When does the finite-range well r³(1 − r³) first bind in two dimensions, |m| = 1? Pointwise and averaged bounds

Take H = −∇² − g v(r) (ħ = 1, mass ½) in the continuum in two dimensions, with v(r) = r³(1 − r³) for r < 1 and v = 0 beyond. Bound states with |m| = 1 appear at g = g₁, g₂, …. Write the radial function at zero energy as r f, and bound g₁ by iterating from f₀ = 1 − r²/2. Compare the start 1 − r⁴/3, and the case of |m| = 2.

Bounds are rounded outwards (lower ones down, upper ones up), and Temple's parameter ρ is rounded down. Errors and gaps come from the printed numbers.

Let h = Gf be the bounded solution of −h″ − 3h′/r = v f on r ≤ 1 with h′(1) = −2h(1), which joins on to the radial function 1/r outside. G has a positive kernel and eigenvalues 1/gⱼ, so g₁ lies between the extremes of f/Gf for any positive f (Collatz–Wielandt). Put fₙ₊₁ = Gfₙ.

v f₀ = r³ − r⁵/2 − r⁶ + r⁸/2
f₁ = 3/112 − r⁵/35 + r⁷/126 + r⁸/80 − r¹⁰/240
f₀/f₁ has an interior minimum just above 32.48 at r ≈ 0.71, and has its maximum 1/(3/112) = 112/3 ≈ 37.333 at r = 0.
v f₁ = 3r³/112 − 3r⁶/112 − r⁸/35 + r¹⁰/126 + 23r¹¹/560 − 61r¹³/5040 − r¹⁴/80 + r¹⁶/240
f₂ = 25409/31449600 − 3r⁵/3920 + 3r⁸/8960 + r¹⁰/4200 − r¹²/21168 − 23r¹³/109200 + 61r¹⁵/1285200 + r¹⁶/23040 − r¹⁸/86400
f₁/f₂ has an interior minimum just above 33.058 at r ≈ 0.68, and has its maximum (3/112)/(25409/31449600) = 842400/25409 ≈ 33.154 at r = 0.

G is symmetric, so aᵢ₊ⱼ = ∫₀¹ r³ v fᵢ fⱼ dr depends only on i + j, and each aₖ/aₖ₊₁ is a Rayleigh quotient above g₁.
a₀ = 1/7 − 1/9 − 1/10 + 1/44 + 1/12 − 1/56 = 79/3960 ≈ 0.01994949
a₁ ≈ 0.0006026258, a₀/a₁ = 50013320/1510781 ≈ 33.10428
a₂ ≈ 0.00001820996, a₁/a₂ ≈ 33.09320
a₃ ≈ 5.502708×10⁻⁷, a₂/a₃ ≈ 33.09272
a₄ ≈ 1.662817×10⁻⁸, a₃/a₄ ≈ 33.09269

Temple's inequality needs a number ρ ≤ g₂. Here Tr G = ∫₀¹ r v dr/2 = 3/80 = 0.0375, so g₁ ≤ a₁/a₂ ≤ 33.1 gives g₂ ≥ 1/(3/80 − 1/33.1) ≥ 137. With ρ = 137, g₁ ≥ (ρaₖ₊₁ − aₖ)/(ρaₖ₊₂ − aₖ₊₁) if the numerator is positive, and k = 0 gives about 0.0626102/0.00189214. The row for fₙ gives the extremes of fₙ₋₁/fₙ, and then Temple's lower and Rayleigh's upper bound from the unrounded moments up to a₂ₙ, each pair with its relative gap.

iterate | least ratio | greatest | gap/g₁ | Temple | Rayleigh | gap/g₁
f₁ | 32.48 | 37.4 | 15% | 33.0896 | 33.09321 | 0.011%
f₂ | 33.058 | 33.154 | 0.29% | 33.0926833 | 33.0926915 | 0.000025%

A validated node count gives 33.09268959 < g₁ < 33.09268960, and g₂ ≈ 291.3. Measured from the middle of that interval, the last step divided the least ratio's error by 18 and Rayleigh's by 270. Knowing g₂ ≥ 291 would raise Temple's bound at f₂ to 33.0926881, and cut its error from 0.000019% to 4.5×10⁻⁶%.

Starting instead from f₀ = 1 − r⁴/3:
v f₀ = r³ − r⁶ − r⁷/3 + r¹⁰/3
f₁ = 71/2160 − r⁵/35 + r⁸/80 + r⁹/297 − r¹²/504
f₀/f₁ has an interior minimum just above 30.4 at r ≈ 0.31, and has its maximum (2/3)/(1/55) = 110/3 ≈ 36.667 at r = 1.
v f₁ = 71r³/2160 − 71r⁶/2160 − r⁸/35 + 23r¹¹/560 + r¹²/297 − r¹⁴/80 − 89r¹⁵/16632 + r¹⁸/504
f₂ = 219033/217817600 − 71r⁵/75600 + 71r⁸/172800 + r¹⁰/4200 − 23r¹³/109200 − r¹⁴/66528 + r¹⁶/23040 + 89r¹⁷/5372136 − r²⁰/221760
f₁/f₂ has its minimum (71/2160)/(219033/217817600) = 193313120/5913891 ≈ 32.688 at r = 0, and has its maximum (1/55)/(5743/10533600) = 191520/5743 ≈ 33.348 at r = 1.
a₀ = 1/7 − 1/10 − 2/33 + 1/21 + 1/135 − 1/162 = 194/6237 ≈ 0.03110470
a₁ = 105403/112483800 ≈ 0.0009370505, a₀/a₁ = 220422800/6640389 ≈ 33.19426
a₂ ≈ 0.00002830685, a₁/a₂ ≈ 33.10331
So a₁/a₂ gives g₁ ≤ 33.104, an error of 0.034% instead of 0.0016%, and f₁/f₂ lies between 32.68 and 33.35, a gap of 2.0% instead of 0.29%.

For |m| = 2, the radial function is r²f, −h″ − 5h′/r = v f with h′(1) = −4h(1), and aᵢ₊ⱼ = ∫₀¹ r⁵ v fᵢ fⱼ dr. From f₀ = 1 − 2r²/3:
v f₀ = r³ − 2r⁵/3 − r⁶ + 2r⁸/3
f₁ = 13/1120 − r⁵/45 + 2r⁷/231 + r⁸/96 − r¹⁰/210
f₀/f₁ has an interior minimum just above 73.8 at r ≈ 0.64, and has its maximum (1/3)/(41/11088) = 3696/41 ≈ 90.146 at r = 1. Then f₂ is found in the same way, but not written out.
a₀ = 1/9 − 4/33 − 1/12 + 4/117 + 2/21 − 1/36 = 74/9009 ≈ 0.008214008
a₁ = 235079/2256297120 ≈ 0.0001041880, a₀/a₁ = 240932160/3056027 ≈ 78.83836
a₂ ≈ 1.32576974×10⁻⁶, a₁/a₂ ≈ 78.58677
a₃ ≈ 1.68784281×10⁻⁸, a₂/a₃ ≈ 78.54818
a₄ ≈ 2.14898755×10⁻¹⁰, a₃/a₄ ≈ 78.54130
Tr G = 3/160 = 0.01875 and g₁ ≤ a₁/a₂ ≤ 78.59 allow ρ = 165. Temple's quotient at f₂ is about (1.459171×10⁻⁶)/(1.857987×10⁻⁸), so the moments give 78.5350 ≤ g₁ ≤ 78.5414, while f₁/f₂ lies between 77.3 and 79.8. These gaps are 0.0081% and 3.2% of the node count's g₁ ≈ 78.54.